Gap of a frustration-free condensate with 6 modes

N bosons with annihilators a, b, c, d, e, f have the Hamiltonian H/N, where H = 2B₁†B₁ + B₂†B₂ + B₃†B₃ + B₄†B₄ + B₅†B₅ + 2B₆†B₆ and
B₁ = 2ac − b²
B₂ = ad − bc
B₃ = af − be
B₄ = bd − 2c²
B₅ = bf − 2ce
B₆ = cf − de
Bound the least nonzero level Δ as N → ∞.

All bounds are rounded outwards (lower ones down, upper ones up). The percentage width comes from the printed bounds.

H is a sum of positive terms hᵢⱼ, one for each pair of particles. On monomials in the creation operators it acts by differentiation, and is an integer matrix. It conserves n(b) + 2n(c) + 3n(d) − n(e) and n(b) + 2n(c) + 3n(d) + n(f). Two particles: H = [[8,−8], [−4,4]] on ac,b²; H = [[1,−1], [−1,1]] on ad,bc; H = [[1,−1], [−1,1]] on af,be; H = [[1,−4], [−2,8]] on bd,c²; H = [[1,−2], [−2,4]] on bf,ce; H = [[2,−2], [−2,2]] on cf,de; and H = 0 on any other pair. So a pair term has norm 12.

Upper bounds. A condensate φ on which every B vanishes has zero energy. Move one boson to an eigenvector of the weighted sum of ∇B∇Bᵀ/|φ|². That state is an eigenstate of H/N up to an error of order 1/√N, so each nonzero eigenvalue x is at least Δ. A search for condensates with low x gave these examples. By amplitudes a:b:c:d:e:f,
1:0:0:0:0:0 has [[0,0,0,0,0,0], [0,0,0,0,0,0], [0,0,8,0,0,0], [0,0,0,1,0,0], [0,0,0,0,0,0], [0,0,0,0,0,1]], x³(x − 1)²(x − 8) = 0, so Δ ≤ 1.
0:0:0:1:0:0 has [[1,0,0,0,0,0], [0,1,0,0,0,0], [0,0,0,0,0,0], [0,0,0,0,0,0], [0,0,0,0,2,0], [0,0,0,0,0,0]], x³(x − 1)²(x − 2) = 0, so Δ ≤ 1.
0:0:0:0:1:0 has [[0,0,0,0,0,0], [0,1,0,0,0,0], [0,0,4,0,0,0], [0,0,0,2,0,0], [0,0,0,0,0,0], [0,0,0,0,0,0]], x³(x − 1)(x − 2)(x − 4) = 0, so Δ ≤ 1.
0:0:0:0:0:1 has [[1,0,0,0,0,0], [0,1,0,0,0,0], [0,0,2,0,0,0], [0,0,0,0,0,0], [0,0,0,0,0,0], [0,0,0,0,0,0]], x³(x − 1)²(x − 2) = 0, so Δ ≤ 1.
0:0:0:0:2:3 has [[9,−6,0,0,0,0], [−6,13,−12,0,0,0], [0,−12,34,−12,0,0], [0,0,−12,8,0,0], [0,0,0,0,0,0], [0,0,0,0,0,0]]/13, x³(169x³ − 832x² + 989x − 290) = 0, so Δ ≤ 0.4444.
2:2:1:1:6:6 has [[45,−53,14,2,−12,12], [−53,106,−106,0,0,0], [14,−106,268,−84,12,−12], [2,0,−84,80,12,−12], [−12,0,12,12,10,−10], [12,0,−12,−12,−10,10]]/82, x³(6724x³ − 42558x² + 66573x − 28514) = 0, so Δ ≤ 0.7287.

Lower bounds. H² sums products of pair terms that coincide (≥ 0), share one particle (T) or are disjoint (R ≥ 0). If T + tR ≥ κH for n particles and some fixed t, averaging over the n-subsets of N particles gives T + tR(n − 3)/(N − 3) ≥ κH(N − 2)/(n − 2). For large N the left side is at most H², so Δ ≥ κ/(n − 2). For n = 3, κ is the least generalized eigenvalue away from the zero mode. On the worst classes of connected states on which H acts, leaving out repeated spectra:
a²d,abc,b³: H = [[2,−1,0], [−2,9,−24], [0,−4,12]], T = [[2,−9,24], [−18,81,−216], [8,−36,96]], κ(κ − 9) = 0, κ = 0
a²f,abe: H = [[2,−1], [−2,1]], T = [[2,−1], [−2,1]], κ = 1
abd,ac²,b²c: H = [[2,−4,−2], [−2,24,−8], [−1,−8,6]], T = [[3,−52,20], [−26,384,−140], [10,−140,50]], 5κ² − 79κ − 25 = 0, κ = (79 − 3√749)/10
abf,ace,b²e: H = [[2,−2,−2], [−2,12,−8], [−1,−4,6]], T = [[3,−10,4], [−10,64,−44], [2,−22,18]], 5κ² − 31κ + 23 = 0, κ = (31 − √501)/10
acd,b²d,bc²: H = [[9,−8,−2], [−4,6,−4], [−1,−4,10]], T = [[17,−16,−2], [−8,18,−20], [−1,−20,42]], 11κ² − 68κ + 89 = 0, κ = (34 − √177)/11
acf,ade,b²f,bce: H = [[11,−2,−8,−1], [−2,3,0,−1], [−4,0,6,−2], [−1,−1,−4,6]], T = [[52,−19,−36,3], [−19,4,20,−5], [−18,10,18,−10], [3,−5,−20,22]], 39κ³ − 297κ² + 249κ + 1033 = 0, κ = −1.396
ad²,bcd,c³: H = [[2,−1,0], [−2,2,−12], [0,−2,24]], T = [[2,−2,12], [−4,19,−204], [4,−34,384]], κ² − 17κ + 15 = 0, κ = (17 − √229)/2
adf,bcf,bde,c²e: H = [[2,−1,−1,0], [−1,4,−2,−4], [−1,−2,4,−4], [0,−2,−2,16]], T = [[2,−2,−2,8], [−2,14,1,−52], [−2,1,10,−36], [4,−26,−18,160]], 6κ³ − 77κ² + 171κ − 95 = 0, κ = 0.8812
af²,bef,ce²: H = [[2,−1,0], [−2,2,−4], [0,−2,8]], T = [[2,−2,4], [−4,7,−20], [4,−10,32]], κ² − 5κ + 3 = 0, κ = (5 − √13)/2
bdf,c²f,cde: H = [[2,−4,−2], [−2,12,−2], [−2,−4,6]], T = [[2,−12,2], [−6,72,−24], [2,−48,20]], 2κ² − 15κ + 9 = 0, κ = (15 − 3√17)/4
bf²,cef,de²: H = [[2,−2,0], [−4,6,−4], [0,−2,4]], T = [[2,−6,8], [−12,24,−24], [8,−12,8]], κ² − 3κ − 6 = 0, κ = (3 − √33)/2
That proves nothing.
For n = 4, t = 1, κ is the least generalized eigenvalue away from the zero mode. On the worst classes of connected states on which H acts, leaving out repeated spectra:
acf²,adef,b²f²,bcef,bde²,c²e²: H = [[14,−2,−8,−1,0,0], [−4,4,0,−1,−2,0], [−4,0,8,−2,0,0], [−2,−1,−8,9,−4,−8], [0,−1,0,−2,7,−4], [0,0,0,−2,−2,24]], T + R = [[122,−27,−72,−3,8,8], [−54,15,40,−3,−14,16], [−36,10,44,−20,8,16], [−6,−3,−80,87,−30,−208], [8,−7,16,−15,38,−72], [4,4,16,−52,−36,448]], 290κ⁵ − 11195κ⁴ + 140355κ³ − 659088κ² + 788382κ + 378280 = 0, κ = −0.3617
af³,bef²,ce²f,de³: H = [[3,−1,0,0], [−3,3,−4,0], [0,−4,10,−6], [0,0,−2,6]], T + R = [[6,−4,4,0], [−12,16,−32,24], [12,−32,80,−72], [0,8,−24,24]], κ(κ² − 11κ + 20) = 0, κ = 0
bf³,cef²,de²f: H = [[3,−2,0], [−6,8,−4], [0,−4,4]], T + R = [[6,−12,8], [−36,56,−32], [24,−32,16]], κ² − 6κ − 8 = 0, κ = 3 − √17
That proves nothing.

Lower bounds on Δ as n grows. Knabe's version uses only the n-particle gap ε and the pair term's norm, and the other columns are κ/(n − 2):
n | largest matrix | gap ε of H ≥ | Knabe (ε − 12)/(n − 2) | t = 0 | t = 1 | t = 100 | seconds
3 | 4 | 2.541 | none | fails (≈ −1.4) | fails (≈ −1.4) | fails (≈ −1.4) | 0.04
4 | 6 | 3.35 | none | fails (≈ −0.56) | fails (≈ −0.56) | fails (≈ −0.56) | 0.08
5 | 9 | 3.675 | none | fails (≈ −0.21) | fails (≈ −0.21) | fails (≈ −0.21) | 0.1
7 | 18 | 4.404 | none | 0.0640 | 0.0640 | 0.0640 | 0.7
10 | 40 | 5.689 | none | 0.212 | 0.212 | 0.212 | 2

So 0.212 ≤ Δ ≤ 0.4444, a width of 52% of the upper bound. A worst state (uncertified) at n = 10, t = 100 has mean composition 3:2:<1:5:26:64%, against 0:0:0:0:31:69% for the best condensate above.